Model of an ion on sidebands of two modes: which of two sectors lies lower

A doublet (σz = ±1, σ₊ = σ₋† = |↑⟩⟨↓|) couples to untruncated oscillators a and b. In units of a's quantum,
H = a†a + 1.5b†b + 0.25σz + 0.2(a²σ₊ + a†²σ₋) + (b†σ₊ + bσ₋).
E₁ is the lowest energy among the states that H connects to |0,0,↓⟩ (no quanta in a, none in b), and E₂ the same for |0,1,↓⟩. Enclose E₂ − E₁.

Bounds are rounded outwards (lower ones down, upper ones up), and pivots are rounded down. Gaps come from the printed numbers.

First sector. a²σ₊ annihilates |0,0,↓⟩, and b†σ₊ and a†²σ₋ alternately generate |0,0,↓⟩, |0,1,↑⟩, |2,1,↓⟩, |2,2,↑⟩, |4,2,↓⟩, …. In this chain d(n) = ⟨n|H|n⟩ and β(n) = ⟨n−1|H|n⟩², counting sites from 0.
|2j,j,↓⟩: d(2j) = 2j + 1.5j − 0.25 = 3.5j − 0.25, β(2j) = 0.04(2j)(2j−1).
|2j,j+1,↑⟩: d(2j+1) = 2j + 1.5(j+1) + 0.25 = 3.5j + 1.75, β(2j+1) = j+1.
Thus d = −0.25, 1.75, 3.25, 5.25, 6.75, 8.75, 10.25, 12.25, … and β = 0, 1, 0.08, 2, 0.48, 3, 1.2, 4, ….

Second sector. a²σ₊ annihilates |0,1,↓⟩, and b†σ₊ and a†²σ₋ alternately generate |0,1,↓⟩, |0,2,↑⟩, |2,2,↓⟩, |2,3,↑⟩, |4,3,↓⟩, ….
|2j,j+1,↓⟩: d(2j) = 2j + 1.5(j+1) − 0.25 = 3.5j + 1.25, β(2j) = 0.04(2j)(2j−1).
|2j,j+2,↑⟩: d(2j+1) = 2j + 1.5(j+2) + 0.25 = 3.5j + 3.25, β(2j+1) = j+2.
Thus d = 1.25, 3.25, 4.75, 6.75, 8.25, 10.25, 11.75, 13.75, … and β = 0, 2, 0.08, 3, 0.48, 4, 1.2, 5, ….

In the first sector, ψ = (50, −21, 2) has Σψ² = 2945 and Σdψ² = −625 + 771.75 + 13 = 159.75, and the links subtract 2(1050√1 + 42√0.08) ≥ 2123.7, so ⟨H⟩ ≤ (159.75 − 2123.7)/2945 ≤ −0.666. For any weight q > 0, a link can lower the energy by at most qψ(n)² + (β/q)ψ(n−1)², by a completed square. So H ≥ diag R, with R(n) = d(n) − q(n) − β(n+1)/q(n+1) and q(0) = 0. In the second sector, q(2j) = 1.6(2j) and q(2j+1) = 1.6(j+2) give
R(2j) = 3.5j + 1.25 − 1.6(2j) − 0.625 = 0.3j + 0.625,
R(2j+1) = 3.5j + 3.25 − 1.6(j+2) − 0.025(2j+1) = 1.85j + 0.025.
Beyond site 3, R(n) ≥ R(4) = 1.225 ≥ x = 0.512, so there the pivots of H − x, eliminated inwards by p(n) = d(n) − x − β(n+1)/p(n+1), are at least q(n). From q(4) = 6.4, rounding down:
p(3): 6.238 − 0.48/6.4 → 6.163
p(2): 4.238 − 3/6.163 → 3.751
p(1): 2.738 − 0.08/3.751 → 2.716
p(0): 0.738 − 2/2.716 → 0.001
All are positive, so E₂ ≥ 0.512 > −0.666 ≥ E₁.

Conversely, for E₂, ψ = (50, −26, 2, −1) has Σψ² = 3181 and Σdψ² = 3125 + 2197 + 19 + 6.75 = 5347.75, and the links subtract 2(1300√2 + 52√0.08 + 2√3) ≥ 3713.2, so ⟨H⟩ ≤ (5347.75 − 3713.2)/3181 ≤ 0.514. For E₁, q(2j) = 1.6(2j) and q(2j+1) = 2.5(j+1) give
R(2j) = 3.5j − 0.25 − 1.6(2j) − 0.4 = 0.3j − 0.65,
R(2j+1) = 3.5j + 1.75 − 2.5(j+1) − 0.025(2j+1) = 0.95j − 0.775.
Beyond site 3, R(n) ≥ R(4) = −0.05 ≥ x = −0.669, and from q(4) = 6.4:
p(3): 5.919 − 0.48/6.4 → 5.844
p(2): 3.919 − 2/5.844 → 3.576
p(1): 2.419 − 0.08/3.576 → 2.396
p(0): 0.419 − 1/2.396 → 0.001
Hence 1.178 ≤ E₂ − E₁ ≤ 0.514 + 0.669 = 1.183.

With more digits, and the two gaps' sum relative to the splitting of about 1.18:
last site kept | E₁ | E₂ | both gaps/splitting | decided | time
1 | [−0.6680, −0.6642] | [0.5126, 0.5180] | 0.0078 | yes | 6 ms
2 | [−0.66757, −0.66722] | [0.51324, 0.51395] | 9.0e-4 | yes | 5 ms
3 | [−0.6675128, −0.6675087] | [0.5134185, 0.5134257] | 9.6e-6 | yes | 7 ms
So 1.180927 ≤ E₂ − E₁ ≤ 1.180939 from the last row, against 1.5 without the coupling. The last row's upper states have ⟨a†a⟩ ≈ 0.00196, ⟨b†b⟩ ≈ 0.149 and ⟨σz⟩ ≈ −0.703, against ⟨a†a⟩ ≈ 0.00260, ⟨b†b⟩ ≈ 1.21 and ⟨σz⟩ ≈ −0.574 (uncertified).

With the couplings scaled by λ:
λ | E₂ − E₁
0.25 | [1.47, 1.48]
0.5 | [1.39, 1.40]
0.75 | [1.29, 1.30]
1 | [1.18, 1.19]
1.25 | [1.06, 1.07]
1.5 | [0.955, 0.956]
2 | [0.733, 0.734]